Temple's inequality by Wick ordering in two dimensions

(a) A particle in two dimensions has H = −∇² + V with V = x⁴/10 + x²y²/4 + xy²/5 + y² (ħ²/2m = 1). E₀ is its lowest energy. Enclose E₀ from the mean and variance of H in a Gaussian.
(b) As in (a), with V = x⁴/10 + x²y²/4 + xy²/5 + 4y².

Bounds are rounded outwards (lower ones down, upper ones up), and energy variances are rounded up. Gaps and percentages come from the rounded numbers as printed.

(a) The ground state is unchanged by every reversal of coordinates that keeps V; let E₁ be the next such level. With V₀ = 49x²/100 + 81y²/100,
  V − V₀ = (1/10)(x² − 49/20)² + (1/4)(xy + 2y/5)² + 3y²/20 − 2401/4000
V₀'s first such excited state is the one that grows as x times its Gaussian, at 7/10 + 9/10 + 7/5 = 3, so E₁ ≥ 3 − 2401/4000 > 23/10 = ρ. If E₁ ≥ ρ, then (H − E₀)(H − ρ) ≥ 0, so a state of mean energy η < ρ and variance σ² gives Temple's bounds η − σ²/(ρ − η) ≤ E₀ ≤ η.

If a Gaussian φ² gives x the variance α, the Wick powers :x²: = x² − α, :x³: = x³ − 3αx and :x⁴: = x⁴ − 6αx² + 3α² are orthogonal, with ⟨(:xⁿ:)²⟩ = n!αⁿ. Mixed powers are their products. In them, the constant term of Hφ/φ is η and the rest gives σ².

Take φ = e^(−x²/2 − y²/2), with variances (1/2, 1/2). Then
  Hφ/φ = x⁴/10 + x²y²/4 + xy²/5 − x² + 2
    = (1/10):x⁴: + (1/4):x²y²: + (1/5):xy²: − (23/40):x²: + (1/8):y²: + (1/10):x: + 131/80
  σ² = (1/10)²(3/2) + (1/4)²(1/4) + (1/5)²(1/4) + (23/40)²(1/2) + (1/8)²(1/2) + (1/10)²(1/2) ≤ 0.219
with 75% of that from :x²:. So η = 131/80 and E₀ ≥ 131/80 − 0.219/(23/10 − 131/80) = 27707/21200 > 1.306.

Take φ = e^(−3x²/8 − 13y²/24), with variances (2/3, 6/13). Then
  Hφ/φ = x⁴/10 + x²y²/4 + xy²/5 − 9x²/16 − 25y²/144 + 11/6
    = (1/10):x⁴: + (1/4):x²y²: + (1/5):xy²: − (49/1040):x²: − (1/144):y²: + (6/65):x: + 413/260
  σ² = (1/10)²(128/27) + (1/4)²(64/169) + (1/5)²(48/169) + (49/1040)²(8/9) + (1/144)²(72/169) + (6/65)²(2/3) ≤ 0.0902
with 53% of that from :x⁴:. So η = 413/260 and E₀ ≥ 413/260 − 0.0902/(23/10 − 413/260) > 1.461.

So 1.461 ≤ E₀ ≤ 1.589, a gap of 8.1% of the zero-point energy. Numerically (uncertified) E₀ ≈ 1.5728. On the same scale the lower bounds 1.306 and 1.461 miss it by 17% and 7.1%, and the upper bounds 1.638 and 1.589 by 4.1% and 1.0%.

(b) With V₀ = 49x²/100 + 361y²/100,
  V − V₀ = (1/10)(x² − 49/20)² + (1/4)(xy + 2y/5)² + 7y²/20 − 2401/4000
V₀'s first such excited state is the one that grows as x times its Gaussian, at 7/10 + 19/10 + 7/5 = 4, so E₁ ≥ 4 − 2401/4000 > 33/10 = ρ.

Take φ = e^(−x²/2 − y²), with variances (1/2, 1/4). Then
  Hφ/φ = x⁴/10 + x²y²/4 + xy²/5 − x² + 3
    = (1/10):x⁴: + (1/4):x²y²: + (1/5):xy²: − (51/80):x²: + (1/8):y²: + (1/20):x: + 417/160
  σ² = (1/10)²(3/2) + (1/4)²(1/16) + (1/5)²(1/16) + (51/80)²(1/2) + (1/8)²(1/8) + (1/20)²(1/2) ≤ 0.228
with 89% of that from :x²:. So η = 417/160 and E₀ ≥ 417/160 − 0.228/(33/10 − 417/160) = 67417/29600 > 2.277.

Take φ = e^(−3x²/8 − y²), with variances (2/3, 1/4). Then
  Hφ/φ = x⁴/10 + x²y²/4 + xy²/5 − 9x²/16 + 11/4
    = (1/10):x⁴: + (1/4):x²y²: + (1/5):xy²: − (1/10):x²: + (1/6):y²: + (1/20):x: + 51/20
  σ² = (1/10)²(128/27) + (1/4)²(1/9) + (1/5)²(1/12) + (1/10)²(8/9) + (1/6)²(1/8) + (1/20)²(2/3) ≤ 0.0718
with 66% of that from :x⁴:. So η = 51/20 and E₀ ≥ 51/20 − 0.0718/(33/10 − 51/20) = 18407/7500 > 2.454.

So 2.454 ≤ E₀ ≤ 2.550, a gap of 3.8% of the zero-point energy. Numerically (uncertified) E₀ ≈ 2.5369. On the same scale the lower bounds 2.277 and 2.454 miss it by 10% and 3.3%, and the upper bounds 2.607 and 2.550 by 2.8% and 0.52%.